The critical coupling of an exponential well

A particle in three dimensions has H = p² − λv, with ħ = 1, v = q and q = e^(−r). Enclose the coupling λ₁ above which it has a negative level.

Bounds are rounded outwards (lower ones down, upper ones up), and β is rounded up. Gaps and percentages come from the rounded numbers as printed.

The lowest state is an s wave. Let f = rψ, which vanishes at r = 0 and is bounded at zero energy. Let G invert f ↦ −f″; here Gqⁿ = (1 − qⁿ)/n². Then 1/λ₁ is the top eigenvalue of the positive Birman–Schwinger operator K = Gv. The trace of K is ∫rv dr = 1, so λ₁ ≥ 1.

For f > 0 and g = Kf, −g″ = vf, so Barta's inequality and the Rayleigh quotient of g give inf f/g ≤ λ₁ ≤ ∫vfg/∫vg². Integrals use ∫qⁿ dr = 1/n.

With f = 1 − q, vf = q − q² and g = (1/4)h, where h = 3 − 4q + q².
  (3 − q)(f/g − 4/3) = 4q/3 ≥ 0
  ∫vfh = 3 − 7/2 + 5/3 − 1/4 = 11/12
  ∫vh² = 9 − 12 + 22/3 − 2 + 1/5 = 38/15
So λ₁ ≥ 4/3 > 1.3333333 and λ₁ ≤ 4·(11/12)/(38/15) = 55/38 < 1.4473685.

With f = 3 − 4q + q², vf = 3q − 4q² + q³ and g = (1/9)h, where h = 19 − 27q + 9q² − q³.
  (19 − 8q + q²)(f/g − 27/19) = 45q/19 − 27q²/19 = q(45/19 − 27q/19) ≥ 0
  ∫vfh = 57 − 157/2 + 154/3 − 33/2 + 13/5 − 1/6 = 473/30
  ∫vh² = 361 − 513 + 357 − 131 + 27 − 3 + 1/7 = 687/7
So λ₁ ≥ 27/19 > 1.4210526 and λ₁ ≤ 9·(473/30)/(687/7) = 3311/2290 < 1.4458516.

With f = 19 − 27q + 9q² − q³, vf = 19q − 27q² + 9q³ − q⁴ and g = (1/16)h, where h = 211 − 304q + 108q² − 16q³ + q⁴.
  (211 − 93q + 15q² − q³)(f/g − 304/211) = 1264q/211 − 1184q²/211 + 304q³/211 = (304/211)q(q − 37/19)² + 2112q/4009 ≥ 0
  ∫vfh = 4009 − 11473/2 + 4053 − 6167/4 + 1727/5 − 93/2 + 25/7 − 1/8 = 304107/280
  ∫vh² = 44521 − 64144 + 137992/3 − 18104 + 21814/5 − 2032/3 + 472/7 − 4 + 1/9 = 3786092/315
So λ₁ ≥ 304/211 > 1.4407582 and λ₁ ≤ 16·(304107/280)/(3786092/315) < 1.4457985.

By the trace, K's other eigenvalues are at most 1 − 1893046/2736963 ≤ 0.31 = β. This f has ∫vf² = 361 − 513 + 357 − 131 + 27 − 3 + 1/7 = 687/7, and Temple's inequality for K gives λ₁ ≥ (∫vfg − β∫vf²)/(∫vg² − β∫vfg) = (304107/4480 − 0.31·(687/7))/(946523/20160 − 0.31·(304107/4480)) > 1.4457916.

So 1.4457916 ≤ λ₁ ≤ 1.4457985, a gap of 0.00048% of λ₁ itself. Numerically (uncertified) λ₁ ≈ 1.44579649. On the same scale the lower bounds 1.0000000, 1.3333333, 1.4210526, 1.4407582 and 1.4457916 miss it by 31%, 7.8%, 1.7%, 0.35% and 0.00034%, and the upper bounds 1.4473685, 1.4458516 and 1.4457985 by 0.11%, 0.0038% and 0.00014%.